Solvable potentials from below for a quadratic potential with a 1/r⁴ core in three dimensions

(a) A particle in three dimensions has H = −∇² + V with V = r² + 1/r⁴ (ħ²/2m = 1). E₀ < E₁ < … are its levels among radial states. Bound the first levels from below, each by its own solvable potential, and enclose the spacing E₁ − E₀.
(b) E₀ < E₁ < … are its levels with angular momentum ℓ = 1. The rest is as in (a).

Bounds are rounded outwards (lower ones down, upper ones up). Percentages and bounds on E₁ − E₀ come from the rounded numbers as printed.

(a) Here ∇²ψ = ψ″ + 2ψ′/r, with weight r².

By the min–max principle, V ≥ V₀ + C everywhere puts each level at least C above the matching level of V₀. The best V₀ can differ for each n.

Level n = 0. The Kratzer potential V₀ = 12/r² − 68/(3r) has levels eₙ = −1156/(9(n + 4)²). Since
  r⁴(V − V₀ − 73/6) = r⁶ − 73r⁴/6 + 68r³/3 − 12r² + 1 = (r − 3/5)²[(r − 5/3)²(r² + 68r/15 + 391/1125) + (2023/2250)(r − 71/51)²] + 108r/3125 + 157/6250 ≥ 0
min–max gives E₀ ≥ −289/36 + 73/6 = 149/36.

Level n = 1. The isotonic potential V₀ = r² + 2/r² has levels eₙ = 4n + 5. Since
  r⁴(V − V₀ + 1) = r⁴ − 2r² + 1 = (r² − 1)² ≥ 0
min–max gives E₁ ≥ 9 − 1 = 8.

Level n = 2. With the same comparison to V₀ = r² + 2/r², min–max gives E₂ ≥ 13 − 1 = 12.

Upper bounds. The eigenvalues of H on any two-dimensional subspace, its Ritz values, lie above E₀ and E₁ in turn. Take φ = r² e^(−5r²/8) and the orthogonal χ = (r² − 14/5)φ. Matrix elements are taken as (g, Hh) = ∫(g′h′ + Vgh). Averaging over the normalized φ², ⟨rⁿ⁺²⟩/⟨rⁿ⟩ = 2(n + 7)/5, so ⟨1/r⁴⟩ = 5/12, ⟨1/r²⟩ = 1/2, ⟨r²⟩ = 14/5, ⟨r⁴⟩ = 252/25 and ⟨r⁶⟩ = 5544/125. Then
  (φ, Hφ) = ⟨41r²/16 − 5 + 4/r² + 1/r⁴⟩ = 287/40 − 5 + 2 + 5/12 = 551/120
  (φ, Hχ) = ⟨41r⁴/16 − 587r²/40 + 22 − 51/(5r²) − 14/(5r⁴)⟩ = 2583/100 − 4109/100 + 22 − 51/10 − 7/6 = 71/150
  (χ, Hχ) = ⟨41r⁶/16 − 487r⁴/20 + 7809r²/100 − 83 + 644/(25r²) + 196/(25r⁴)⟩ = 28413/250 − 30681/125 + 54663/250 − 83 + 322/25 + 49/15 = 7501/375
  ‖χ‖² = ⟨r⁴ − 28r²/5 + 196/25⟩ = 252/25 − 392/25 + 196/25 = 56/25
The Ritz values solve (E − 551/120)(E − 7501/840) = 5041/50400, so E₀ ≤ 1893/280 − √((911/420)² + 5041/50400) < 4.57 and E₁ ≤ 1893/280 + √((911/420)² + 5041/50400) < 8.96.

So 4.13 ≤ E₀ ≤ 4.57 and 8.00 ≤ E₁ ≤ 8.96, which gives 3.43 ≤ E₁ − E₀ ≤ 4.83. Numerically (not certified) the levels are 4.494, 8.846 and 13.092, so the lower bounds 4.13, 8.00 and 12.00 miss by 8.4%, 19% and 25% of the first spacing.

(b) Writing ψ = rYf(r), with Y a spherical harmonic, makes f a radial function in 5 dimensions, with ∇²f = f″ + 4f′/r and weight r⁴.

Level n = 0. The isotonic potential V₀ = r² + 10/(9r²) has levels eₙ = 4n + 17/3. Since
  r⁴(V − V₀ + 25/81) = 25r⁴/81 − 10r²/9 + 1 = (25/81)(r² − 9/5)² ≥ 0
min–max gives E₀ ≥ 17/3 − 25/81 = 434/81.

Level n = 1. With the same comparison to V₀ = r² + 10/(9r²), min–max gives E₁ ≥ 29/3 − 25/81 = 758/81.

Level n = 2. With the same comparison to V₀ = r² + 10/(9r²), min–max gives E₂ ≥ 41/3 − 25/81 = 1082/81.

Upper bounds. Take φ = r e^(−9r²/16) and the orthogonal χ = (r² − 28/9)φ. Averaging over the normalized φ², ⟨rⁿ⁺²⟩/⟨rⁿ⟩ = 4(n + 7)/9, so ⟨1/r⁴⟩ = 27/80, ⟨1/r²⟩ = 9/20, ⟨r²⟩ = 28/9, ⟨r⁴⟩ = 112/9 and ⟨r⁶⟩ = 4928/81. Then
  (φ, Hφ) = ⟨145r²/64 − 9/4 + 1/r² + 1/r⁴⟩ = 1015/144 − 9/4 + 9/20 + 27/80 = 2011/360
  (φ, Hχ) = ⟨145r⁴/64 − 1663r²/144 + 10 − 19/(9r²) − 28/(9r⁴)⟩ = 1015/36 − 11641/324 + 10 − 19/20 − 21/20 = 43/162
  (χ, Hχ) = ⟨145r⁶/64 − 1501r⁴/72 + 19093r²/324 − 355/9 + 280/(81r²) + 784/(81r⁴)⟩ = 11165/81 − 21014/81 + 133651/729 − 355/9 + 14/9 + 49/15 = 98852/3645
  ‖χ‖² = ⟨r⁴ − 56r²/9 + 784/81⟩ = 112/9 − 1568/81 + 784/81 = 224/81
The Ritz values solve (E − 2011/360)(E − 24713/2520) = 1849/72576, so E₀ ≤ 431/56 − √((2659/1260)² + 1849/72576) < 5.59 and E₁ ≤ 431/56 + √((2659/1260)² + 1849/72576) < 9.82.

So 5.35 ≤ E₀ ≤ 5.59 and 9.35 ≤ E₁ ≤ 9.82, which gives 3.76 ≤ E₁ − E₀ ≤ 4.47. Numerically (not certified) the levels are 5.559, 9.773 and 13.942, so the lower bounds 5.35, 9.35 and 13.35 miss by 5.0%, 10% and 14% of the first spacing.